Exactly solvable pieces for the spin-1 Heisenberg model on the Shastry–Sutherland lattice with centred squares, J = (1, 1/3, 3/4)

Spins 1 sit on the infinite Shastry–Sutherland lattice with centred squares. Its 2D cell has six sites (A1 to A4, B1, B2), and A2(0,−1) is A2 shifted by (0,−1) cells. Each cell's 18 bonds form three symmetry classes:
class 1, J₁ = 1: A1–A2, A1–A2(0,−1), A1–A3, A1–A3(−1,0), A2–A4, A2–A4(−1,0), A3–A4, A3–A4(0,−1) (making a connected net)
class 2, J₂ = 1/3: A1–A4(−1,0), A2–A3(0,1) (making dimers)
class 3, J₃ = 3/4: A1–B1, A1–B2, A2–B1(0,1), A2–B2, A3–B1(1,0), A3–B2, A4–B1(1,1), A4–B2 (spokes, making a connected net)
H = Σ J Sᵢ·Sⱼ counts each bond once, with ħ = 1. Bound the ground-state energy per site, e.

Decimal bounds are rounded outwards (lower ones down, upper ones up). Gaps and percentages come from the printed numbers.

Let cₖ be the mean of ⟨S·S⟩ over class k. The classes have 4/3, 1/3 and 4/3 bonds per site, so e = (4/3)c₁ + (1/9)c₂ + c₃. An operator inequality on a small piece, averaged over its symmetry copies, constrains c₁, c₂ and c₃ in any state. Minimizing e under such constraints gives a lower bound. A piece's sites are numbered as listed, and a sum of spins shares its letter with its quantum number.

Single bonds allow −2 ≤ c₁, c₂, c₃ ≤ 1, so e ≥ −44/9, with the optimum c = (−2, −2, −2).

Stars.
(a) On the four-arm star {B1, A1, A2(0,−1), A3(−1,0), A4(−1,−1)}, K = S₂+S₃+S₄+S₅ and T = S₁+K give S₁·K = (1/2)T(T+1) − (1/2)K(K+1) − 1, with minimum −5 at (K, T) = (4, 3) (next −4 at (3, 2), then −3 at (2, 1)). Its four bonds of class 3 give 4c₃ ≥ −5, which the last optimum's −8 violates.
(b) On the six-arm star {A1, A2, A3, B1, B2, A2(0,−1), A3(−1,0)}, K = S₂+…+S₇ and T = S₁+K give S₁·K = (1/2)T(T+1) − (1/2)K(K+1) − 1, with minimum −7 at (K, T) = (6, 5) (next −6 at (5, 4), then −5 at (4, 3)). Its bonds 1–2, 1–3, 1–6, 1–7 (class 1) and 1–4, 1–5 (class 3) give 4c₁ + 2c₃ ≥ −7, which the last optimum's −12 violates.
(c) On the seven-arm star {A1, A2, A3, B1, B2, A2(0,−1), A3(−1,0), A4(−1,0)}, K = S₂+…+S₈ and T = S₁+K give S₁·K = (1/2)T(T+1) − (1/2)K(K+1) − 1, with minimum −8 at (K, T) = (7, 6) (next −7 at (6, 5), then −6 at (5, 4)). Its bonds 1–2, 1–3, 1–6, 1–7 (class 1), 1–8 (class 2) and 1–4, 1–5 (class 3) give 4c₁ + c₂ + 2c₃ ≥ −8, which the last optimum's −14 violates.
By (a), (b) and (c), e = (1/12)(4c₃) + (2/9)(4c₁ + 2c₃) + (1/9)(4c₁ + c₂ + 2c₃) ≥ −5/12 − 14/9 − 8/9 = −103/36, now at c = (−9/8, −1, −5/4).

Simplices.
(d) On the triangle {A1, A2, A4(−1,0)}, T = S₁+S₂+S₃ gives S₁·S₂ + S₁·S₃ + S₂·S₃ = (1/2)T(T+1) − 3, with minimum −3 at T = 0 (next −2 at 1, then 0 at 2). Its bonds 1–2, 2–3 (class 1) and 1–3 (class 2) give 2c₁ + c₂ ≥ −3, which the last optimum's −13/4 violates.
(e) The triangle {A1, A2, B2} has the levels of (d). Its bonds 1–2 (class 1) and 1–3, 2–3 (class 3) give c₁ + 2c₃ ≥ −3, which the last optimum's −29/8 violates.
The new optimum also rests on a piece of an earlier kind.
(f) The four-arm star {A1, A2, A3, A2(0,−1), A3(−1,0)} has the levels of (a). Its four bonds of class 1 give 4c₁ ≥ −5, which the last optimum's −9/2 satisfies.
By (f), (d) and (e), e = (11/72)(4c₁) + (1/9)(2c₁ + c₂) + (1/2)(c₁ + 2c₃) ≥ −55/72 − 1/3 − 3/2 = −187/72, now at c = (−5/4, −1/2, −7/8).

Complete multipartite pieces gain nothing, as c = (−5/4, −1/2, −7/8) still satisfies all 4 inequalities kept for these pieces, which aren't listed here.

Pieces with weighted inner bonds.
(g) On the 6-site piece {A1, A3, A2(0,−1), A4(−1,0), A2, A3(−1,0)}, K = S₂+S₃, L = S₅+S₆, M = S₄+L, N = K+M and T = S₁+N give 2S₁·N + S₄·L + S₂·S₃ = T(T+1) − N(N+1) + (1/2)M(M+1) − (1/2)L(L+1) + (1/2)K(K+1) − 5, with minimum −10 at (K, L, M, N, T) = (1, 2, 1, 2, 1), (1, 2, 2, 3, 2), (2, 2, 1, 3, 2) and (2, 2, 2, 4, 3) (next −9). Its bonds 1–2, 1–3, 1–5, 1–6, 4–5, 4–6 (class 1) and 1–4, 2–3 (class 2), counted with their weights, give 10c₁ + 3c₂ ≥ −10, which the last optimum's −14 violates.
(h) On the three-triangle windmill {A1, A2, B2, A3, A2(0,−1), B1, A3(−1,0)}, K = S₂+S₃, L = S₄+S₅, M = S₆+S₇, N = K+L+M and T = S₁+N give 2S₁·N + S₆·S₇ + S₄·S₅ + S₂·S₃ = T(T+1) − N(N+1) + (1/2)M(M+1) + (1/2)L(L+1) + (1/2)K(K+1) − 8, with minimum −11 at (K, L, M, N, T) = (1, 1, 1, 3, 2), (1, 1, 2, 4, 3), (1, 2, 2, 5, 4) and (2, 2, 2, 6, 5) (next −10), up to swapping like groups of sites. Its bonds 1–2, 1–4, 1–5, 1–7 (class 1), 4–5 (class 2) and 1–3, 1–6, 2–3, 6–7 (class 3), counted with their weights, give 8c₁ + c₂ + 6c₃ ≥ −11, which the last optimum's −63/4 violates.
(i) On the 7-site piece {A1, B1, A2(0,−1), A3(−1,0), B2, A2, A3}, K = S₃+S₄, L = S₂+K, M = S₆+S₇, N = S₅+M, P = L+N and T = S₁+P give 2S₁·P + S₅·M + S₂·K = T(T+1) − P(P+1) + (1/2)N(N+1) − (1/2)M(M+1) + (1/2)L(L+1) − (1/2)K(K+1) − 4, with minimum −12 at (K, L, M, N, P, T) = (2, 1, 2, 1, 2, 1), (2, 1, 2, 2, 3, 2) and (2, 2, 2, 2, 4, 3) (next −11 at (2, 1, 2, 3, 4, 3) and (2, 2, 2, 3, 5, 4)), up to swapping like groups of sites. Its bonds 1–3, 1–4, 1–6, 1–7 (class 1) and 1–2, 1–5, 2–3, 2–4, 5–6, 5–7 (class 3), counted with their weights, give 8c₁ + 8c₃ ≥ −12, which the last optimum's −17 violates.
By (g), (h) and (i), e = (1/36)(10c₁ + 3c₂) + (1/36)(8c₁ + c₂ + 6c₃) + (5/48)(8c₁ + 8c₃) ≥ −5/18 − 11/36 − 5/4 = −11/6, now at c = (−1, 0, −1/2).

Trial states give upper bounds.
Point the spins in a plane, with A1 at 0°, A2 at 160°, A3 at 160°, A4 at 0°, B1 at 260°, B2 at 260° in every cell. Then c₁ = cos 160°, c₂ = cos 0° and c₃ = cos 100°, so e ≤ −1.3154.
Put A2 and A3 down and A1, A4, B1 and B2 up in every cell. Then 8 of 8, 0 of 2 and 4 of 8 bonds are antiparallel, so c = (−1, 1, 0) and e ≤ −11/9 < −1.2222.
On each antiparallel bond, with i up and j down, now apply exp(−2iθ SˣᵢSʸⱼ), and write s = sin θ, u = cos θ. These gates commute, and a partner of spin S shortens a site's mean spin by u^(2S). Summing 2S over a site's partners gives m = 8 (A1, A4), 12 (A2, A3) and 4 (B1, B2). With g = uᵐ⁻¹, a gated bond's ⟨S·S⟩ is multiplied by gᵢgⱼ + s(gᵢ + gⱼ), and any other's by u^(2S) for each partner that its ends don't share:
  c₁ = −u¹⁸ − su⁷ − su¹¹
  c₂ = (1/2)u⁸ + (1/2)u¹⁶
  c₃ = (1/2)u⁴ − (1/2)u¹⁴ − (1/2)su³ − (1/2)su¹¹
At s = 0.12, c ≈ (−1.1025, 0.9170, −0.0801) and e ≤ −1.4482.
Or isolate the square pyramid {B2, A1, A4, A2, A3}, repeated in every cell, and leave the other spin unpolarized. Rotation-averaged ground states make all other bonds vanish. On {B2, A1, A4, A2, A3}, K = S₂+S₃, L = S₄+S₅, M = K+L and T = S₁+M give (3/4)S₁·M + K·L = (3/8)T(T+1) + (1/8)M(M+1) − (1/2)L(L+1) − (1/2)K(K+1) − 3/4, with minimum −13/2 at (K, L, M, T) = (2, 2, 1, 0). So e ≤ (−13/2)/6 = −13/12 < −1.0833.

Each row keeps the pieces above it, except in the last column. Gaps run from the exact fractions above to the −1.4482 of the gated state, relative to its magnitude.
pieces added | inequalities kept for these pieces (the strongest for each left side) | e ≥ | gap | e ≥ from these and single bonds
single bonds | 6 | −4.8889 | 238% | −4.8889
stars | 16 | −2.8612 | 98% | −2.8612
simplices | 2 | −2.5973 | 79% | −3.0556
complete multipartite pieces | 4 | −2.5973 | 79% | −3.4445
pieces with weighted inner bonds | 151 | −1.8334 | 27% | −1.8334
The last column also rests on:
  c₁ + c₂ + 2c₃ ≥ −6, from equal weights on the square {A1, A2, B2, A4(−1,0)} (opposite corners first)
  4c₁ + 2c₃ ≥ −8, from equal weights on the complete bipartite graph of 2 + 3 sites {A1, A4, A2, A3, B2}
  for simplices, e = (11/18)c₁ + (1/9)(2c₁ + c₂) + (1/2)(c₁ + 2c₃) ≥ −11/9 − 1/3 − 3/2 = −55/18
  for complete multipartite pieces, e = (1/6)c₃ + (1/9)(c₁ + c₂ + 2c₃) + (11/36)(4c₁ + 2c₃) ≥ −1/3 − 2/3 − 22/9 = −31/9
Of the inequalities kept in all rows together, 162 aren't printed above, as no bound in the table needs them.

So −1.8334 ≤ e ≤ −1.4482. The gated state leaves slack 1.7260 in (g), 2.6164 in (h) and 2.5392 in (i). Multiplied by 1/36, 1/36 and 5/48, that is 12%, 19% and 69% of the gap of 0.3852. With e ≤ −1.4482, single bonds and the lettered inequalities force −1.250 ≤ c₁ ≤ 0.019; −1.250 ≤ c₃ ≤ 0.126.

Varying J₃ alone also uses:
  8c₁ + c₂ ≥ −9, from weights 2 (1–2, 1–3, 1–4, 1–5) and 1 (4–5) on the 5-site piece {A1, A2, A3(−1,0), A3, A2(0,−1)}
  4c₁ + 12c₃ ≥ −12, from weights 3 (1–2, 1–3, 1–4, 1–5) and 1 (2–4, 2–5, 3–4, 3–5) on the square pyramid {B1, A1, A4(−1,−1), A2(0,−1), A3(−1,0)}
  8c₁ + 2c₂ + 6c₃ ≥ −12, from weights 2 (1–2, 1–3, 1–4, 1–5, 1–6, 1–7, 6–7) and 1 (2–3, 4–5) on the three-triangle windmill {A1, A2, B2, B1, A3(−1,0), A3, A2(0,−1)}
  12c₁ + 10c₃ ≥ −17, from weights 3 (1–2, 1–3, 1–4, 1–5, 1–6, 1–7) and 1 (2–3, 2–4, 5–6, 5–7) on the 7-site piece {A1, B1, A2(0,−1), A3(−1,0), B2, A2, A3}
The bound is then a broken line:
J₃ | optimal c | e ≥
0 to 5/18 | (−5/4, 1, −1/5) | −14/9 − (4/15)J₃
5/18 to 65/108 | (−17/14, 5/7, −17/70) | −97/63 − (34/105)J₃
65/108 to 5/6 | (−1, 0, −1/2) | −4/3 − (2/3)J₃
5/6 to 3/2 | (−3/4, −1/2, −3/4) | −19/18 − J₃
3/2 to 2 | (−2/3, −1, −7/9) | −1 − (28/27)J₃